Casimir bounds for spins 1/2 on an elongated triangular pyramid

All 7 sites have spin s = 1/2. H = Σ J Sᵢ·Sⱼ over 12 bonds:
J = 4 on 1–2, 1–3, 2–3, 4–5, 4–6, 5–6
J = −1 on 1–4, 1–7, 2–5, 2–7, 3–6, 3–7
Bound E₀, the lowest of its 128 energies, by splitting H into solvable pieces.

Bounds are rounded outwards (lower ones down, upper ones up). Gaps, the slack and its shares come from the printed numbers.

If H is a sum of pieces, E₀ is at least the sum of their lowest eigenvalues. S(A) sums the spins on the sites A, so S(A)² = Σ s(s+1) + 2Σ Sᵢ·Sⱼ. Two such spins of sizes a and b, coupled to c (written a ⊗ b → c), have S(A)·S(B) = [c(c+1) − a(a+1) − b(b+1)]/2. Images are under the 6 symmetries generated by (2 3)(5 6) and (1 2)(4 5).

Minimizing each bond, E₀ ≥ −6×4×(1/2)×(1/2 + 1) − 6×(1/2)×(1/2) = −19.5. That would need S₁·S(2,3) = −2×0.75 = −1.5, below its minimum −1.

A star is a site with some of its neighbours. A linear program shares the couplings among stars:
  2 S₁·S(2,3) ≥ −2×(1/2)×(1 + 1) = −2; likewise S₂·S(1,3) and S₃·S(1,2)
  2 S₄·S(5,6) ≥ −2×(1/2)×(1 + 1) = −2; likewise S₅·S(4,6) and S₆·S(4,5)
  −S₁·S₄ ≥ −(1/2)×(1/2) = −0.25; likewise S₂·S₅ and S₃·S₆
  −S₁·S₇ ≥ −(1/2)×(1/2) = −0.25; likewise S₂·S₇ and S₃·S₇
Pairs in several pieces get their full J: 2×2 = 4 on 1–2, 4–5 (and pairs equivalent by symmetry). So E₀ ≥ −3×2 − 3×2 − 3×0.25 − 3×0.25 = −13.5. No weights do better: ⟨Sᵢ·Sⱼ⟩ = −0.5 on 1–2, 1–3, 2–3, 4–5, 4–6, 5–6; 0.25 on 1–4, 1–7, 2–5, 2–7, 3–6, 3–7 obeys all such inequalities at this energy. But it makes S(1,2,3)² = 2.25 + 2×(−3×0.5) = −0.75, below its minimum 0.75.

Adding triangles and tetrahedra:
  2 S(1,2,3)² ≥ 2×(1/2)×(3/2) = 1.5
  2 S(4,5,6)² ≥ 2×(1/2)×(3/2) = 1.5
  −S₁·S₄ ≥ −(1/2)×(1/2) = −0.25; likewise S₂·S₅ and S₃·S₆
  −S₁·S₇ ≥ −(1/2)×(1/2) = −0.25; likewise S₂·S₇ and S₃·S₇
Subtract the squares' s(s+1) terms, 12×0.75 = 9. So E₀ ≥ 1.5 + 1.5 − 3×0.25 − 3×0.25 − 9 = −7.5. Bicliques such as S(1,2)·S(3,7) gain nothing.

S(A)², S(B)² and S(A)·S(B) commute, so mixed pieces are solvable too, bonded or not:
  −S₇·S(1,2,3) + 2 S(1,2,3)² is least at 1/2 ⊗ 1/2 → 1: −0.25 + 2×0.75 = 1.25
  2 S(4,5,6)² ≥ 2×(1/2)×(3/2) = 1.5
  −S₁·S₄ ≥ −(1/2)×(1/2) = −0.25; likewise S₂·S₅ and S₃·S₆
Subtract the squares' s(s+1) terms, 12×0.75 = 9. So E₀ ≥ 1.25 + 1.5 − 3×0.25 − 9 = −7.

Any state's mean energy bounds E₀ from above. A collinear state with 2, 5 down frustrates 1–3, 2–7, 4–6 and gives −4×1 − 5×0.25 + 0.25 + 2×1 = −3. In a coupled state Sᵢ acts as gᵢS(A) (projection theorem), with g = 1 at first. Joining A to B adds the energy K times the product S(A)·S(B), where K = Σ J gᵢgⱼ over the bonds between them:
  Align S(1,4) to 1: g = 1/2, inner bonds −1×0.25 = −0.25.
  Align S(2,5) to 1: g = 1/2, inner bonds −1×0.25 = −0.25.
  Align S(3,6) to 1: g = 1/2, inner bonds −1×0.25 = −0.25.
  S(2,5) with S(3,6), 1 ⊗ 1 → 1: product (2 − 2 − 2)/2 = −1, K = 2×4×(1/2)×(1/2) = 2, energy −2; g scales by 1/2 and 1/2.
  S(1,4) with S(2,3,5,6), 1 ⊗ 1 → 0: product (0 − 2 − 2)/2 = −2, K = 4×4×(1/4)×(1/2) = 2, energy −4.
So E₀ ≤ −3×0.25 − 2 − 4 = −6.75, with S = 1/2 carried by S₇.

method | certified E₀ | relative gap to −6.8660
12 bonds | ≥ −19.5000 | 184%
+ 49 stars | ≥ −13.5000 | 96.6%
+ 6 triangles and tetrahedra | ≥ −7.5000 | 9.2%
+ 6 bicliques | ≥ −7.5000 | 9.2%
5 pieces as above | ≥ −7.0000 | 2.0%
SDP, ⟨O†O⟩ ≥ 0 for O linear in the spins (6 moments, <0.1 s) | ≥ −11.3371 | 65%
SDP, O quadratic (28 moments, <0.1 s) | ≥ −6.8888 | 0.33%
collinear | ≤ −3.0000 | 56%
coupled | ≤ −6.7500 | 1.7%
diagonalization (blocks ≤ 14, <0.1 s) | −6.8661 to −6.8660 | 0

Uncertified ⟨Sᵢ·Sⱼ⟩, averaged over images, in the ground state (coupled state in brackets): −0.250 (−0.250) on 1–2, 0.228 (0.250) on 1–4, 0.061 (0.000) on 1–7, −0.250 (−0.250) on 4–5. The last split's slack, −6.866 + 7 = 0.134, divides among its pieces by how far their means in that state (from unrounded correlations) exceed their minima:
piece | mean | minimum | share with images
−S₇·S(1,2,3) + 2 S(1,2,3)² | 1.317 | 1.25 | 50%
−S₁·S₄ | −0.2277 | −0.25 | 50%
2 S(4,5,6)² | 1.5 | 1.5 | 0%

Diagonalization finds S = 1/2 for the ground state. It puts other total spins, led by 3/2, above −6.7084, so at least 0.1576 higher.